Classical Heisenberg spins on the stuffed honeycomb lattice, with J₁, J₁′, J₂ and J₂′

The infinite stuffed honeycomb lattice consists of the integer points (x, y), of type A where x − y is divisible by 3 and B elsewhere, with metric R² = x² + xy + y². Each site has a classical unit vector S in three dimensions, and H = Σ J Sᵢ·Sⱼ, counting each pair once, with couplings labelled by symmetry class.

class | R² | example | pairs per site
1 | 1 | (0,0) to (1,0), A–B | 2
1′ | 1 | (1,0) to (0,1), B–B | 1
2 | 3 | (2,0) to (0,1), B–B | 2
2′ | 3 | (0,0) to (1,1), A–A | 1

Bound the ground-state energy per site, E₀, for (J₁, J₁′, J₂, J₂′) = (5, −3, 2, 2), (−6, −5, 2, 1), (−12, 13, 2, 2) and (4, 3, 1, 1).

Decimal bounds are rounded outwards (lower ones down, upper ones up). Gaps come from the printed bounds.

The Luttinger–Tisza method relaxes |S| = 1 on every site to ⟨|S|²⟩ = 1 on average. The energy is then a quadratic form in Fourier modes, so E₀ ≥ min λ(k), where λ is the lowest eigenvalue of Λ = ½ Σ J e^(ik·r), summed over the separations r from one sublattice to another. Here k·r = ux + vy, and the sublattices are those of (0,0), (0,1) and (1,0). The nonzero upper entries are
Λ₁₁ = J₂′(cos(2u−v) + cos(u+v) + cos(u−2v))
Λ₁₂ = (1/2)J₁(e^(i(u−v)) + e^(iv) + e^(−iu))
Λ₁₃ = (1/2)J₁(e^(iu) + e^(−iv) + e^(i(−u+v)))
Λ₂₂ = Λ₃₃ = J₂(cos(2u−v) + cos(u+v) + cos(u−2v))
Λ₂₃ = (1/2)J₁′(e^(i(u−v)) + e^(iv) + e^(−iu))

Symmetric points of the zone, with some exact eigenvalues, are:
k₁ = (0°, 0°): (6J₂ − 3J₁′)/2, and two more
k₂ = (120°, 0°): −3J₂′/2, −3J₂/2 (×2)
k₃ = (120°, 60°): (J₁′ − 2J₂)/2, and two more

For (5, −3, 2, 2), in terms of each class's mean C = ⟨Sᵢ·Sⱼ⟩, the energy per site is E = 10C₁ − 3C₁′ + 4C₂ + 2C₂′ ≥ −19. A squared sum of the spins a, b, c, … of a cluster is never negative, and averaging it over the cluster's symmetry images constrains these means. Brackets give the classes of its pairs. Elaborate squares can do better than simple ones, but are listed only where they match the best bound from λ.
On the centred triangle a (2,−1), b (0,0), c (1,0), d (1,1) [ac, bc, cd in class 1; ab, ad, bd in 2′], L₁ = ⟨|a + b + 2c + d|²⟩ = 7 + 12C₁ + 6C₂′ ≥ 0.
On the rhombus a (0,0), b (1,0), c (−1,1), d (0,1) [ab, ac, ad in 1; bd, cd in 1′; bc in 2], ⟨|a + b + c − d|²⟩ = 4 + 2C₁ − 4C₁′ + 2C₂, so L₂ = 2 + C₁ − 2C₁′ + C₂ ≥ 0.
On the centred triangle a (1,−1), b (−1,0), c (0,0), d (0,1) [ac, bc, cd in 1; ab, ad, bd in 2], L₃ = ⟨|a + b + 2c + d|²⟩ = 7 + 12C₁ + 6C₂ ≥ 0.
On the centred triangle a (1,−1), b (1,0), c (2,0), d (0,1) [ab, bc, bd in 1′; ac, ad, cd in 2], L₄ = ⟨|a − 2b + c + d|²⟩ = 7 − 12C₁′ + 6C₂ ≥ 0. So E + 47/6 = (1/3)L₁ + L₂ + (5/12)L₃ + (1/12)L₄ ≥ 0.
In floating point, λ = −7.0926, −3, −4.8642 at the symmetric points. The least found is −7.7616, at k = (53.8°, 0°). A grid of N steps along each reciprocal period misses at most B(2π/N)²/8, where B sums bounds on Λ's second derivatives in those phases. With B = 44/3, the grids N = 8, 64, 8192 (refined only where needed, in interval arithmetic) have the least λ = −7.7427, −7.76134, −7.76158, and so prove E₀ ≥ −8.9, −7.780, −7.7616, in 0.2 s. The eigenvector there would need |S|² in about the ratio 1 : 0.76 : 0.76 on the sublattices.
Lyons and Kaplan fix ⟨|S|²⟩ on each type of site, so a shift of Λ’s diagonal that sums to zero costs unit spins nothing. Adding 13/9 on A and −13/18 on B lifts the least λ to −7.6944, at k = (54.3°, 0°). With B = 44/3, the grid N = 8192 has the least λ = −7.6944, and so proves E₀ ≥ −7.6945.
Coplanar spins at azimuth k·r + φ on the site at r (one φ for each sublattice), with k = (54.3°, 0°), φ = (0°, 180°, 180°), all at polar angle 90° (as whenever none is given), have C = (−0.72236, 0.72236, 0.28271, 0.28271) and E ≤ −7.6944. So −7.6945 ≤ E₀ ≤ −7.6944. Relative to the size of the upper bound, the gaps were 147% (bonds), 1.8% (squares), 0.87% (Luttinger–Tisza) and 0.0013% (Lyons–Kaplan, all from the grid and rounding).

For (−6, −5, 2, 1), E = −12C₁ − 5C₁′ + 4C₂ + C₂′ ≥ −22.
On (0,0), (1,0), (1,1) [ab, bc in 1; ac in 2′], ⟨|a − 2b + c|²⟩ = 6 − 8C₁ + 2C₂′, so L₅ = 3 − 4C₁ + C₂′ ≥ 0.
On the sites of L₂, ⟨|a − b − c + d|²⟩ = 4 − 2C₁ − 4C₁′ + 2C₂, so L₆ = 2 − C₁ − 2C₁′ + C₂ ≥ 0.
On the sites of L₃, ⟨|3c − a − b − d|²⟩ = 12 − 18C₁ + 6C₂, so L₇ = 2 − 3C₁ + C₂ ≥ 0. So E + 12 = L₅ + 2L₆ + 2L₇ + (1 − C₁′) ≥ 0.
Here λ = −12.1753, −3, −4.5584 at the symmetric points. The least found is −12.1753, at k₁. That is weaker than the bound so far. The eigenvector at (0°, 0°) would need |S|² = (1.24, 0.88, 0.88) on the sublattices.
Adding 3 on A and −3/2 on B lifts the least λ to −12, at k₁.
Collinear spins with k = (0°, 0°), φ = (0°, 0°, 0°) have C = (1, 1, 1, 1) and E = −12. So E₀ = −12. The gaps were 83% (bonds) and 0 (squares).

For (−12, 13, 2, 2), E = −24C₁ + 13C₁′ + 4C₂ + 2C₂′ ≥ −43.
On the rhombus a (0,0), b (1,0), c (0,1), d (1,1) [ab, ac, bd, cd in 1; bc in 1′; ad in 2′], ⟨|a − b − c + d|²⟩ = 4 − 8C₁ + 2C₁′ + 2C₂′, so L₈ = 2 − 4C₁ + C₁′ + C₂′ ≥ 0.
On the sites of L₄, ⟨|a + b + c + d|²⟩ = 4 + 6C₁′ + 6C₂, so L₉ = 2 + 3C₁′ + 3C₂ ≥ 0.
On the rectangle a (2,−1), b (0,0), c (2,0), d (0,1) [ac, bd in 1; cd in 2; ab in 2′; ad, bc in a further class 3, with R² = 4], ⟨|b + c − a − d|²⟩ = 4 − 4C₁ − 2C₂ − 2C₂′ + 4C₃, so 2 − 2C₁ − C₂ − C₂′ + 2C₃ ≥ 0. On the rectangle a (0,−1), b (−1,0), c (1,0), d (0,1) [ab, cd in 1′; ac, bd in 2; ad, bc in a further class 3′, with R² = 4], ⟨|a + b − c − d|²⟩ = 4 + 4C₁′ − 4C₂ − 4C₃′, so 1 + C₁′ − C₂ − C₃′ ≥ 0. On a (0,0), b (1,0), c (2,0), d (0,1), e (1,1), f (0,2) [ab, ad, be, ce, de, ef in 1; bc, bd, df in 1′; bf, cd in 2; ae in 2′; ac, af in 3; cf in 3′], ⟨|3b + c + 3d + f − a − 3e|²⟩ = 30 − 60C₁ + 30C₁′ + 12C₂ + 6C₂′ − 4C₃ + 2C₃′, so 15 − 30C₁ + 15C₁′ + 6C₂ + 3C₂′ − 2C₃ + C₃′ ≥ 0. Adding these three cancels C₃ and C₃′ and leaves 18 − 32C₁ + 16C₁′ + 4C₂ + 2C₂′ ≥ 0, or L₁₀ = 9 − 16C₁ + 8C₁′ + 2C₂ + C₂′ ≥ 0.
On a (1,−1), b (1,0), c (2,0), d (3,0), e (0,1) [cd in 1; ab, bc, be in 1′; ac, ae, ce in 2; bd in 3; ad, de in a further class 4, with R² = 7], ⟨|a + 2b + c + d + e|²⟩ = 8 + 2C₁ + 12C₁′ + 6C₂ + 4C₃ + 4C₄, so 4 + C₁ + 6C₁′ + 3C₂ + 2C₃ + 2C₄ ≥ 0. On a (1,0), b (3,0), c (0,1), d (1,1), e (0,2), f (2,2) [ad, cd, de in 1; ac, ce in 1′; ae in 2; bd, bf, df in 2′; ab, ef in 3; af, bc, be, cf in 4], ⟨|b + 2d + f − a − 2c − e|²⟩ = 12 − 16C₁ + 8C₁′ + 2C₂ + 10C₂′ − 4C₃ − 12C₄, so 6 − 8C₁ + 4C₁′ + C₂ + 5C₂′ − 2C₃ − 6C₄ ≥ 0. On the centred hexagon a (1,−1), b (2,−1), c (0,0), d (1,0), e (2,0), f (0,1), g (1,1) [ab, ac, bd, be, cd, cf, dg, eg, fg in 1; ad, de, df in 1′; ae, af, ef in 2; bc, bg, cg in 2′; ag, bf, ce in 3], ⟨|a − b − c + 2d + e + f − g|²⟩ = 10 − 24C₁ + 12C₁′ + 6C₂ + 6C₂′ − 6C₃, so 5 − 12C₁ + 6C₁′ + 3C₂ + 3C₂′ − 3C₃ ≥ 0. Adding these three with weights 9, 3 and 4 cancels C₃ and C₄ and leaves L₁₁ = 74 − 63C₁ + 90C₁′ + 42C₂ + 27C₂′ ≥ 0. So E + 43/3 = (65/159)L₈ + (146/477)L₉ + (217/159)L₁₀ + (4/477)L₁₁ ≥ 0.
Here λ = −27/2, −3, −14.3364 at the symmetric points. The least found is −14.3364, at k₃. That is weaker than the bound so far.
Adding −1/3 on A and 1/6 on B lifts the least λ to −43/3, at k₃.
Collinear spins with k = (120°, 60°), φ = (0°, −60°, 60°) have C = (1/3, −1/3, −1/3, −1/3) and E = −43/3. So E₀ = −43/3. The gaps were 200% (bonds) and 0 (squares).

For (4, 3, 1, 1), E = 8C₁ + 3C₁′ + 2C₂ + C₂′ ≥ −14.
On the sites of L₃, ⟨|a + b + c + d|²⟩ = 4 + 6C₁ + 6C₂, so L₁₂ = 2 + 3C₁ + 3C₂ ≥ 0.
On the sites of L₈, ⟨|a + b + c + d|²⟩ = 4 + 8C₁ + 2C₁′ + 2C₂′, so L₁₃ = 2 + 4C₁ + C₁′ + C₂′ ≥ 0.
On the sites of L₂, ⟨|a + b + c + d|²⟩ = 4 + 6C₁ + 4C₁′ + 2C₂, so L₁₄ = 2 + 3C₁ + 2C₁′ + C₂ ≥ 0. So E + 14/3 = (1/3)L₁₂ + L₁₃ + L₁₄ ≥ 0.
Here λ = −3.5285, −3/2, −4.6762 at the symmetric points. The least found is −4.6762, at k₃. That is weaker than the bound so far. The eigenvector at (120°, 60°) would need |S|² = (1.12, 0.94, 0.94) on the sublattices.
Adding 1/3 on A and −1/6 on B lifts the least λ to −14/3, at k₃.
Collinear spins with k = (120°, 60°), φ = (0°, 120°, −120°) have C = (−1/3, −1/3, −1/3, −1/3) and E = −14/3. So E₀ = −14/3. The gaps were 200% (bonds) and 0 (squares).